Replacing an exponential by a rational function for an exponential well in two dimensions

(a) A particle in two dimensions has H = −∇² + V with V = r − 6e^(−r) (ħ²/2m = 1). E₀ is its lowest energy. Enclose E₀ using only rational arithmetic for the lower bound.
(b) As in (a), with V = r − 12e^(−r).
(c) As in (a), with V = r − 80e^(−r).

Bounds are rounded outwards (lower ones down, upper ones up). Gaps and percentages come from the rounded numbers as printed.

(a) The ground state has no node, so work among radial states. Here ∇²ψ = ψ″ + ψ′/r, with weight r.

For real W(r), integrating ‖ψ′ + Wψ‖² by parts gives H = A†A + U, with A = d/dr + W and U = V + div W − W², where div W = W′ + W/r (it is enough to treat ψ that vanish near r = 0). As A†A ≥ 0, E₀ ≥ inf U, and a number lies under U if the difference can be written with no negative term. Cutting the series of e^r makes the well deeper, so V may be replaced by a rational function under it.

With V ≥ r − 6/(1 + r) and W = 7r/(3(r + 1)),
  div W − W² = −7(7r² − 3r − 6)/(9(r + 1)²)
  (r + 1)²(U + 13/8) = r³ − 131r²/72 + 7r/12 + 7/24 = (r − 1)²(r + 1/6) + (1/72)(r − 3)² ≥ 0
so E₀ ≥ −13/8 > −1.63.

With V ≥ r − 6/(1 + r + r²/2) and W = 5r/(2(r + 1)),
  div W − W² = −5(5r² − 2r − 4)/(4(r + 1)²)
  (r + 1)²(r² + 2r + 2)(U + 9/8) = r⁵ − 9r⁴/8 + 3r³/2 − 5r²/8 − r/4 + 1/4 = (r − 1/2)²[r(r − 1/16)² + 287r/256 + 17/32] + 15/128 ≥ 0
so E₀ ≥ −9/8 > −1.13.

Upper bound. With the true V, ψ = e^(−ar) has ⟨H⟩ = a² + 1/a − 6(2a/(2a + 1))², least near a = 1.15. For a = 5/4, E₀ ≤ 25/16 + 4/5 − 6(5/7)² = −2739/3920 < −0.69.

So −1.13 ≤ E₀ ≤ −0.69, a gap of 34% of the kinetic energy (1.31). Numerically (uncertified) E₀ ≈ −0.941. On the same scale the lower bounds −1.63 and −1.13 miss it by 53% and 14%, and the upper by 19%.

(b) With V ≥ r − 12/(1 + r) and W = (18r + 1)/(6(r + 1)),
  div W − W² = −(324r³ − 72r² − 215r − 6)/(36r(r + 1)²)
  r(r + 1)²(U + 221/42) = r⁴ − 73r³/42 + 32r²/21 − 193r/252 + 1/6 = (r − 7/12)²[(r − 2/7)² + 20/49] + 191r²/7056 ≥ 0
so E₀ ≥ −221/42 > −5.27.

With V ≥ r − 12/(1 + r + r²/2) and W = (42r + 1)/(12(r + 1)),
  div W − W² = −(1764r³ − 420r² − 1007r − 12)/(144r(r + 1)²)
  r(r + 1)²(r² + 2r + 2)(U + 67/15) = r⁶ − 227r⁵/60 + 197r⁴/60 + 1147r³/720 + 253r²/360 − 329r/360 + 1/6 = (r − 3/10)²[(r − 2)²(r² + 49r/60 + 25/54) + 47r²/540 + 629r/810] + 18557r³/40500 + 2713r²/54000 ≥ 0
so E₀ ≥ −67/15 > −4.47.

Upper bound. With the true V, ψ = e^(−ar) has ⟨H⟩ = a² + 1/a − 12(2a/(2a + 1))², least near a = 1.43. For a = 3/2, E₀ ≤ 9/4 + 2/3 − 12(3/4)² = −23/6 < −3.83.

So −4.47 ≤ E₀ ≤ −3.83, a gap of 31% of the kinetic energy (2.05). Numerically (uncertified) E₀ ≈ −4.184. On the same scale the lower bounds −5.27 and −4.47 miss it by 53% and 14%, and the upper by 17%.

(c) With V ≥ r − 80/(1 + r) and W = (8r + 1)/(r + 1),
  div W − W² = −(64r³ + 8r² − 15r − 1)/(r(r + 1)²)
  r(r + 1)²(U + 111/2) = r⁴ − 13r³/2 + 24r² − 19r/2 + 1 = (r² − 13r/4 + 2/3)² + (961/80)(r − 20/93)² + 11r²/120 ≥ 0
so E₀ ≥ −111/2 = −55.5.

With V ≥ r − 80/(1 + r + r²/2) and W = 3(64r + 1)/(8(r² + 2r + 2)),
  div W − W² = −3(12288r³ − 632r² − 2045r − 16)/(64r(r² + 2r + 2)²)
  r(r² + 2r + 2)²(U + 207/4) = r⁶ + 223r⁵/4 + 215r⁴ − 314r³ + 1021r²/8 − 1097r/64 + 3/4 = (r − 1/2)²[(822649/3072)(r − 96/907)² + r⁴ + 227r³/4 + 11399r²/3072] + r²/16 + r/32 ≥ 0
so E₀ ≥ −207/4 = −51.75.

Upper bound. With the true V, ψ = e^(−ar) has ⟨H⟩ = a² + 1/a − 80(2a/(2a + 1))², least near a = 2.94. For a = 3, E₀ ≤ 9 + 1/3 − 80(6/7)² = −7268/147 < −49.44.

So −51.75 ≤ E₀ ≤ −49.44, a gap of 27% of the kinetic energy (8.43). Numerically (uncertified) E₀ ≈ −51.139. On the same scale the lower bounds −55.50 and −51.75 miss it by 52% and 7.2%, and the upper by 20%.